Zero-point energy of ²⁰⁸Pb¹H from local energies

The ²Π state of ²⁰⁸Pb¹H, not rotating and with electron spin ignored, is modelled in cm⁻¹ on the whole line by

H = −28.4 d²/dx² + V, V = 22580y² + 200y³ + 1500y⁴, y = 1 − e⁻ˣ < 1.

Here x = 1.3(r − 1.845) for a bond length r in Å, and the reduced mass 1.003 u gives the kinetic coefficient K = 28.4. V was fitted to CCSD(T)/def2-TZVPP energies from 1.48 to 2.63 Å (rms error 1 cm⁻¹ about its unrounded minimum) and made to keep a single well outside that range; the rounded numbers define H.

Enclose the lowest eigenvalue E₀, and test the spectroscopic formulas for ²⁰⁸Pb¹H against it. All claims are about this model, not about experiment.

Bounds, including any figure marked "at least", are rounded outwards (lower ones down, upper ones up). Slacks and percentages come from the printed numbers.

Expanding, V = 22580(x² − 0.9911x³ + 0.6365x⁴ + …). Perturbation theory then gives levels Y₀₀ + ωₑ(v + ½) − ωₑxₑ(v + ½)², with ωₑ = 2√(28.4·22580) = 1601.5892, ωₑxₑ = 25.1969 and Dunham's constant Y₀₀ = 0.6756.

A Morse curve D(y − η)² has levels (2v + 1)√(KD)(1 − η) − K(v + ½)². With D = 22630 and η = −9×10⁻⁵, V minus that curve is about −0.0001833 − 4.073y − 50y² + 200y³ + 1500y⁴, which is at least −0.57 (lowest at y = 0.109). So

E₀ ≥ √(28.4·22630)·1.00009 − 28.4/4 − 0.57 ≥ 794.0.

For A = d/dx + W(y), H = K A†A + U with U = V − KW² + K(1 − y)dW/dy, so E₀ ≥ min U. A linear W repeats the Morse comparison. A term wy² in W would cancel the 200y³ at w ≈ 0.125, and keeps U bounded below for |w| < √(1500/28.4) = 7.27. Take

W = −0.4956 + 28.23y + 0.124y²,
U ≈ 794.756 − 0.01204y − 56.45y² + 1.17y³ + 1500y⁴.

U has minima 794.224 at y = −0.137 and 794.227 at y = 0.137, so E₀ ≥ 794.22. That removes 19% of the Morse bound's slack. It is still 0.93 under the best upper bound below, 795.149149. In an uncertified grid solution the discarded K⟨A†A⟩ accounts for 0.0030 cm⁻¹, and the rest is the mean of U above the bound.

From above, take φ = exp(−27.8x − 28.3e⁻ˣ). Integrating by parts, 56.6⟨yⁿ⁺¹⟩ = (1 − n)⟨yⁿ⟩ + n⟨yⁿ⁻¹⟩, so ⟨y⟩ = 0.01767, ⟨y²⟩ = 0.017667845, ⟨y³⟩ = 0.0003122 and ⟨y⁴⟩ = 0.000925428. The kinetic energy is 28.4·27.8/2, and

E₀ ≤ ⟨H⟩ ≈ 394.76000 + 398.93993 + 0.06243 + 1.38814, at most 795.1506.

The local energy Hφ/φ ≈ 796.62 − 165.3y² + 200y³ + 1500y⁴ has variance σ² = 6.3438. Also V ≥ 22700y² − 5, which puts E₁ above 2339. Temple's inequality, E₀ ≥ ⟨H⟩ − σ²/(E₁ − ⟨H⟩), then lowers ⟨H⟩ by 6.3438/(2339 − 795.1506) ≈ 0.00411, to E₀ ≥ 795.1463.

Now multiply φ by a polynomial F(y). Any positive ψ gives Barta's bound E₀ ≥ min Hψ/ψ, which is the factorization with W = −ψ′/ψ; a linear program chooses F for it. Temple's bound uses the F of lowest energy (Ritz's). Each slack is the distance below 795.149149, relative to the anharmonic shift |E₀ − ωₑ/2| = 5.65.

degree ≤ | Barta | slack | Temple | slack | Ritz (upper) | time
0 | 788.4 | 119% | 795.1463 | 0.050% | 795.1506 | 200 ms
2 | 794.20 | 17% | 795.1464 | 0.049% | 795.15000 | 400 ms
4 | barely better | – | 795.14891 | 0.0042% | 795.149206 | 1.1 s
6 | 795.100 | 0.87% | 795.149145 | 7.1×10⁻⁵% | 795.149150 | 700 ms
8 | 795.1466 | 0.045% | 795.149148 | 1.8×10⁻⁵% | 795.149149 | 1.3 s

Barta's certificate for degree ≤ 6 is F = 1 − 0.003215y + 0.0267y² − 0.0137y³ − 0.246y⁴ − 0.171y⁵. Its local energy dips to 795.1035 at y = −0.277, 795.1010 at y = −0.025 and 795.1010 at y = 0.195, while φ has an rms width of 0.13 in y. Sturm's theorem shows that neither F nor (H − 795.1)(Fφ)/φ has a root with y ≤ 1.

Barta's bound passes Temple's for φ alone at degree 8. For ²⁰⁸Pb¹H the best enclosure is 795.149148 ≤ E₀ ≤ 795.149149 cm⁻¹. Hence ωₑ/2 = 800.79 is too high by at least 5.6, ωₑ/2 − ωₑxₑ/4 = 794.495 is too low by at least 0.65 and ωₑ/2 − ωₑxₑ/4 + Y₀₀ = 795.1710 is too high by at least 0.021.

Gaps and ratios use the printed bounds unless stated. Intermediate decimals and uncertified values are each rounded from full precision, but the tested formulas use the printed constants. The final lower bound is the table's at degree 8, and the worked certificates are lower rungs.